A lower bound from overlapping impurity models for benzimidazole in the Hubbard model

The molecule is C₇H₆N₂, with the SMILES c1ccc2[nH]cnc2c1. Its nine heavy atoms, numbered in that order, have one π orbital each, and the 10 bonds are 1–2–…–9, 1–9 and 4–8. The Hamiltonian is H = −t Σ hᵢⱼ + Σ εᵢnᵢ + U Σ nᵢ↑nᵢ↓, where hᵢⱼ = Σσ (c†ᵢσ cⱼσ + h.c.) hops along a bond. Here t = 1 and U = 1.5, so energies are in units of t. The site energy εᵢ is −2.25 on nitrogen 5, −0.5 on nitrogen 7, and 0 elsewhere.

We bound E₀, the lowest energy of this finite lattice model with 10 π electrons, by writing H as small impurity models plus free electrons.

Bounds are rounded outwards (lower ones down, upper ones up, after a tiny safety margin that can shift even round values). Gaps and their percentages come from the printed numbers.

The Hückel levels are −3.114, −1.948, −1.508, −0.879, −0.714, 0.805, 1.134, 1.347 and 2.126, so 10 free electrons close a shell below a gap of 1.519. The best determinant found gives −11.959 and a Lanczos vector of spin 0 over 15,876 determinants gives E₀ ≤ −12.251. The difference, 0.292, serves as the correlation energy.

Let P be the spin-summed density matrix of free electrons at a temperature τ, with the two-electron atom 5 raised by U/2. For τ = 0.3, the best of seven tried for single atoms, the chemical potential is 0.09 and the occupations, each rounded from its full value, are over 1.99 (×2), 1.99, 1.91, 1.86, 0.16, 0.05, 0.03 and under 0.01. In P, atom i is tied to just one other orbital, its bath fᵢ ∝ Σ Pᵢⱼcⱼ over j ≠ i. Since 1.5n↑n↓ = 0.75(n − 1)² + 0.75(n − 1), we take from H, for each atom, the two-orbital piece 0.75(nᵢ − 1)² − vΣσ(c†ᵢσfᵢσ + h.c.) + a(nᵢ − 1) + b(Σσ f†ᵢσfᵢσ − 1), with fᵢ normalized. What remains has no interaction, and the lowest energies of all the parts add up to a lower bound, although the fᵢ overlap. A piece's lowest energy is taken over all electron numbers. Below, fᵢ is row i of 100P, rounded and without its smallest entries; v, a and b are tuned; and the slack is the piece's mean in the trial state less its bound.

atom | fᵢ ∝ | v | a | b | energy ≥ | slack
1 | 67c₉ + 62c₂ − 24c₄ − 10c₇ + 8c₅ + 6c₆ − 3c₃ | 0.53 | −0.41 | −0.37 | −0.7498 | 0.021
2 | 66c₃ + 62c₁ − 23c₈ + 11c₆ − 8c₅ + 6c₇ − 3c₉ | 0.45 | −0.16 | −0.1 | −0.6009 | 0.028
3 | 66c₂ + 58c₄ − 28c₉ − 11c₅ − 9c₆ + 4c₈ − 3c₁ | 0.46 | −0.45 | −0.39 | −0.6201 | 0.026
4 | 58c₃ + 54c₈ + 42c₅ − 24c₁ − 21c₆ − 10c₇ + 4c₉ | 0.53 | 0.02 | 0.05 | −0.7496 | 0.031
5 | 51c₆ + 42c₄ − 22c₇ − 14c₈ − 11c₃ + 8c₁ − 8c₂ | 0.32 | −1.36 | −0.14 | −0.7721 | 0.012
6 | 69c₇ + 51c₅ − 21c₄ − 13c₉ + 11c₂ − 11c₈ − 9c₃ + 6c₁ | 0.42 | −0.27 | −0.38 | −0.5511 | 0.029
7 | 69c₆ + 49c₈ − 22c₅ − 10c₁ − 10c₄ − 7c₉ + 6c₂ | 0.54 | −0.47 | 0 | −0.8176 | 0.018
8 | 56c₉ + 54c₄ + 49c₇ − 23c₂ − 14c₅ − 11c₆ + 4c₃ | 0.58 | −0.3 | −0.26 | −0.8445 | 0.027
9 | 67c₁ + 56c₈ − 28c₃ − 13c₆ − 7c₇ + 4c₄ − 3c₂ | 0.39 | −0.23 | −0.15 | −0.4920 | 0.036

The 9 pieces add up to at least −6.1977. H's one-body matrix less theirs has eigenvalues e = −1.512, −0.379, −0.047, 0.532 (twice), 0.539, 0.540, 0.860 and 1.554, and the remainder is Σ e(n − 1) over those orbitals, plus Σεᵢ + (U/2)(10 − 9) = −2. With 10 electrons Σ e(n − 1) is at least −4.367, so E₀ ≥ −2 − 4.367 − 6.1977 = −12.5647. The 9 pieces' slacks add up to 0.228, which is 73% of the 0.3137 between this and the upper bound. The pieces take so much hopping that the gap at the Fermi level shrinks from 1.519 to 0.007 in the remainder.

With P unrounded, τ sets how far the baths reach. A piece can also be a bond with its baths (orthogonalized to it and each other), any one-body terms and tuned shares of U. Each bound is found and verified in about 0.2 s for atoms and 1 s for bonds, and gaps are shares of the correlation energy.

τ | neighbours' share of Σ Pᵢⱼ², i ≠ j | E₀ ≥ from 9 atoms | gap | E₀ ≥ from 10 bonds | gap
0.1 | 86% | −12.568 | 109% | −12.372 | 41%
0.2 | 87% | −12.559 | 105% | −12.366 | 39%
0.3 | 89% | −12.549 | 102% | −12.354 | 35%
0.5 | 94% | −12.569 | 109% | −12.354 | 35%
0.7 | 96% | −12.637 | 132% | −12.363 | 38%
1 | 98% | −12.742 | 168% | −12.386 | 46%
2 | 99.7% | −12.879 | 215% | −12.436 | 63%

At τ = 0.5, the 13 connected triples with their baths (up to six orbitals, 59 s) give E₀ ≥ −12.282, a gap of 11%. Without baths, the bounds and gaps are −14.782 (867%) for atoms, −13.984 (593%) for bonds, −13.045 (272%) for triples and −12.560 (106%) for connected sets of four. At best, −12.282 ≤ E₀ ≤ −12.251.